Effective mass along ∇z from the ground state's density, in a rhombohedral lattice with space group R3̄m

In the infinite continuum, H = −∇² + (∇²√ρ)/√ρ has ground state √ρ, where

ρ = 1 − 0.1 C₁ − 0.1 C₂
C₁ = cos(x + z) + cos(y − z) + cos(x − y − z)
C₂ = cos(x − 2z) + cos(y + 2z) + cos(x − y + 2z)

The coordinates are the phases of the reciprocal basis vectors, in which ∇² = ∂x² + ∂x∂y + ∂y² + 0.25∂z². For small k along ∇z the lowest band is φ|k|². Bound φ = m/m*, which is also a mean-field condensate's superfluid fraction at this density.

Bounds are rounded outwards (lower ones down, upper ones up). Percentages come from the printed numbers.

For periodic u, the state √ρ exp(iκ(z + u)) has energy κ²J, where J = ⟨ρ|∇(z + u)|²⟩ is a mean over the cell. The best u is exact to order κ², so φ = min J/0.25. Subdivision and a term-by-term estimate prove 0.4 ≤ ρ ≤ 1.34, so φ ≥ 0.4. By Cauchy–Schwarz, any conserved current also gives a lower bound. A uniform one gives φ ≥ 1/⟨1/ρ⟩ ≥ 0.96, and straight streamlines (Leggett) the mean of each line's harmonic mean, φ ≥ 0.96. At fixed z, ρ averages to 1, so no u(z) improves on φ ≤ 1.

Any u has a residual r = ∇·ρ∇(z + u), and correcting it would lower J by exactly ⟨r (−∇·ρ∇)⁻¹ r⟩. Replacing ρ there by its extremes puts the minimum between J − R/0.4 and J − R/1.34, where R = ⟨r (−∇²)⁻¹ r⟩. These eight waves are needed, with −∇²f = tf:

wave | t | mean square
f₁ = sin(x + z) − sin(y − z) − sin(x − y − z) | 1.25 | 3/2
f₂ = sin(x − 2z) − sin(y + 2z) − sin(x − y + 2z) | 2 | 3/2
f₃ = sin 3z | 2.25 | 1/2
f₄ = sin(2x − z) − sin(2y + z) − sin(2x − 2y + z) | 4.25 | 3/2
f₅ = sin(2x + 2z) − sin(2y − 2z) − sin(2x − 2y − 2z) | 5 | 3/2
f₆ = sin(x + 4z) − sin(y − 4z) − sin(x − y − 4z) | 5 | 3/2
f₇ = [cos(2x − y) + cos(x − 2y) + cos(x + y)] sin 3z | 5.25 | 3/4
f₈ = sin(2x − 4z) − sin(2y + 4z) − sin(2x − 2y + 4z) | 8 | 3/2

∇z·∇C₁ = −0.25 f₁ and ∇z·∇C₂ = 0.5 f₂. So u = 0 has r = 0.025 f₁ − 0.05 f₂ and R = 0.025²×(3/2)/1.25 + 0.05²×(3/2)/2 ≈ 0.002625, giving 0.973 ≤ φ ≤ 0.993. Next vary u in f₁ and f₂.

−∇·(C₁∇f₁) = −f₂ + (5/4) f₅
−∇·(C₂∇f₁) = −(1/4) f₁ + (9/8) f₃ + (7/8) f₄ + (9/4) f₇
−∇·(C₁∇f₂) = −f₁ − (9/4) f₃ + (5/4) f₄ − 3 f₇
−∇·(C₂∇f₂) = −(5/2) f₆ + 2 f₈

With coefficients c₁ and c₂, J = 0.25 − 0.075 c₁ + 0.15 c₂ + 1.9125 c₁² + 0.3 c₁c₂ + 3 c₂². Near its minimum, u = 0.022 f₁ − 0.026 f₂ has J ≈ 0.247232 and
r = −0.00045 f₁ − 0.0002 f₂ + 0.008325 f₃ − 0.001325 f₄ + 0.00275 f₅ + 0.0065 f₆ + 0.01275 f₇ − 0.0052 f₈.
Then R ≈ 5.95×10⁻⁵ (its largest parts being 39% from f₇, 26% from f₃ and 21% from f₆), so 0.98833 ≤ φ ≤ 0.98876. The best u has the symmetry of ∇z·∇ρ, and all such waves up to a cutoff give:

symmetrized waves in u | J/0.25 ≤ | φ ≥ | φ ≤ | width/(1 − φ) | time
2 with t ≤ 2 | 0.98893 | 0.98833 | 0.98876 | 3.8% | 0.8 ms
6 with t ≤ 5 | 0.98880 | 0.98845 | 0.98869 | 2.1% | 5 ms
14 with t ≤ 10.25 | 0.9886392 | 0.9886291 | 0.9886362 | 0.062% | 0.7 ms
33 with t ≤ 19.25 | 0.98863403 | 0.98863377 | 0.98863395 | 0.0016% | 0.9 ms

So 1.01149672 ≤ m*/m ≤ 1.01149691. Second order in ρ − 1 gives 1 − 0.002625/0.25, which is provably too high, by about 7.6% of 1 − φ. Along ∇x, φ lies in [0.9896, 0.9897], so that direction is lighter.

Changing the modulation gives:

ρ | second order | certified φ
1 − 0.05 C₁ − 0.05 C₂ | 0.9974 | [0.9972, 0.9973]
1 + 0.05 C₁ + 0.05 C₂ | 0.9974 | [0.9974, 0.9975]
1 − 0.1 C₂ | 0.9925 | [0.9924, 0.9925]
1 − 0.1 C₁ | 0.9970 | [0.9969, 0.9970]